Order of two Bloch levels at Γ in a square lattice with plane group p4gm

A particle in the infinite continuum has H = −∇² + V, with

V = 1.5 C₁
C₁ = sin 2x sin y − sin x sin 2y

Lengths are in units of a/2π and energies of (2πħ/a)²/2m, for a square of side a. Reciprocal vectors G = (h, j) have integer entries, and |G|² = h² + j².

At Bloch vector k = (0, 0), sector A is even under (x, y) → (−y + π, −x + π), and odd under (y + π, x + π). Sector B is even under (−y + π, −x + π), and odd under (−x + π, y + π). Bound their lowest levels, E_A and E_B, and Δ = E_B − E_A.

Bounds are rounded outwards (lower ones down, upper ones up). Percentages, and bounds on Δ for this V, come from the printed numbers.

Term by term V ≥ −(1.5×2) = −3, and subdividing the cell proves V ≥ v = −2.31.

Sector A has symmetrized waves of kinetic energy 1, 2, 4, …, of which nine are needed.

function | kinetic energy t | mean square
f₁ = sin x + sin y | 1 | 1
f₂ = sin(x − y) | 2 | 1/2
f₃ = sin 2x − sin 2y | 4 | 1
f₄ = sin(2x + y) + sin(x + 2y) | 5 | 1
f₅ = sin(2x − 2y) | 8 | 1/2
f₆ = sin 3x + sin 3y | 9 | 1
f₇ = sin(3x + y) − sin(x + 3y) | 10 | 1
f₈ = sin(3x − y) + sin(x − 3y) | 10 | 1
f₉ = sin(3x − 2y) − sin(2x − 3y) | 13 | 1

C₁f₁ = −(1/2) f₂ + (1/2) f₃ − (1/2) f₅ − (1/4) f₇ + (1/4) f₈
Vf₁ = −0.75 f₂ + 0.75 f₃ − 0.75 f₅ − 0.375 f₇ + 0.375 f₈
C₁f₂ = −(1/4) f₁ + (1/4) f₄ − (1/4) f₆ + (1/4) f₉
Vf₂ = −0.375 f₁ + 0.375 f₄ − 0.375 f₆ + 0.375 f₉

So f₁ has energy θ = 1, and squared couplings (after normalization) w₂ = 0.75²/2 = 0.28125, w₃ = 0.75² = 0.5625, w₅ = 0.75²/2 = 0.28125, w₇ = 0.375² = 0.140625 and w₈ = 0.375² = 0.140625. Orthogonal to f₁ and f₂, H ≥ t + v ≥ 4 − 2.31 = 1.69. So E = 0.31 is a lower bound if the Schur complement of H − E on f₁ and f₂ is nonnegative. Each other function lowers that by at most the product of its couplings over t + v − E, which leaves [[a, b], [b, c]], with
a = 0.69 − 0.5625/1.38 − 0.28125/5.38 − 0.28125/7.38 ≥ 0.192
c = 0.845 − 0.140625/2.38 − 0.140625/6.38 − 0.140625/10.38 ≥ 0.75
b = −0.375
As a > 0 and ac ≥ b², E_A ≥ 0.31. From above, f₁ + u f₂ has energy (1 − 0.75 u + u²)/(1 + 0.5 u²), and u = 0.61 gives E_A ≤ 0.78.

Sector B starts at t = 1, 2, 5, …, of which seven are needed.

function | t | mean square
g₁ = cos x − cos y | 1 | 1
g₂ = sin x sin y | 2 | 1/4
g₃ = cos 2x cos y − cos x cos 2y | 5 | 1/2
g₄ = sin 2x sin 2y | 8 | 1/4
g₅ = cos 3x − cos 3y | 9 | 1
g₆ = sin 3x sin y + sin x sin 3y | 10 | 1/2
g₇ = cos 3x cos 2y − cos 2x cos 3y | 13 | 1/2

C₁g₁ = g₂ − g₄ + (1/2) g₆
Vg₁ = 1.5 g₂ − 1.5 g₄ + 0.75 g₆
C₁g₂ = (1/4) g₁ + (1/4) g₃ − (1/4) g₅ + (1/4) g₇
Vg₂ = 0.375 g₁ + 0.375 g₃ − 0.375 g₅ + 0.375 g₇

Here θ = 1, and w₂ = 1.5²/4 = 0.5625, w₄ = 1.5²/4 = 0.5625 and w₆ = 0.75²/2 = 0.28125. Keeping g₁ and g₂, with E = 0.43 below 5 − 2.31:
a = 0.57 − 0.5625/5.26 − 0.28125/7.26 ≥ 0.424
c = 0.3925 − 0.0703125/2.26 − 0.140625/6.26 − 0.0703125/10.26 ≥ 0.332
b = 0.375
As a > 0 and ac ≥ b², E_B ≥ 0.43. From above, g₁ + u g₂ has energy (1 + 0.75 u + 0.5 u²)/(1 + 0.25 u²), and u = −1.1 gives E_B ≤ 0.60.

So far −0.35 ≤ Δ ≤ 0.29, which leaves the order open. Now let P project on a sector's n functions of least kinetic energy, listed above or not. Ritz's upper bound ignores the rest. Schur's lower bound keeps the couplings to them, but lowers V to −2.31 among them. Aronszajn's lowers W = V + 2.31 ≥ 0 to WP(PWP)⁻¹PW, and also bounds the second level, which Temple's inequality needs.

sector | n | Ritz (upper) | Schur | Aronszajn | Temple | (upper − best lower)/splitting | time
A | 1 | 1.00 | −0.55 | −0.40 | no bound | 2251% | 3 ms
A | 3 | 0.63 | 0.49 | 0.51 | 0.10 | 193% | 4 ms
A | 7 | 0.577 | 0.530 | 0.532 | 0.330 | 72% | 4 ms
A | 17 | 0.53984 | 0.53964 | 0.53964 | 0.53688 | 0.32% | 4 ms
A | 40 | 0.53966264 | 0.53966260 | 0.53966260 | 0.53966167 | 6.4×10⁻⁵% | 7 ms
B | 1 | 1.00 | −0.68 | −0.46 | −5.46 | 2348% | 4 ms
B | 3 | 0.59 | 0.44 | 0.45 | 0.05 | 225% | 4 ms
B | 7 | 0.47823 | 0.47738 | 0.47741 | 0.46961 | 1.3% | 3 ms
B | 16 | 0.47748034 | 0.47747972 | 0.47747973 | 0.47746632 | 0.00098% | 4 ms

Hence −0.06218291 ≤ Δ ≤ −0.06218226, and B is lower. Among all the levels at this k (uncertified), E_A is shared by bands 3 and 4 and E_B is band 2.

First-order perturbation theory gives Δ = 0, missing the splitting. Second order gives 1 − 0.28125/1 − 0.5625/3 − 0.28125/7 − 0.28125/9 ≈ 0.460 for A, which is provably too low, by about 128% of |Δ|. For B it gives 1 − 0.5625/1 − 0.5625/7 − 0.28125/9 ≈ 0.326, which is provably too low, by about 244% of |Δ|.

With λV in place of V, the two unrounded second-order sums predict Δ ≈ −0.1339 λ².

λ | predicted | certified Δ
−1 | −0.134 | [−0.0622, −0.0621]
0.25 | −0.00837 | [−0.00779, −0.00778]
0.5 | −0.0335 | [−0.0259, −0.0258]
1 | −0.134 | [−0.0622, −0.0621]
2 | −0.536 | [−0.0879, −0.0878]
4 | −2.14 | [−0.0608, −0.0607]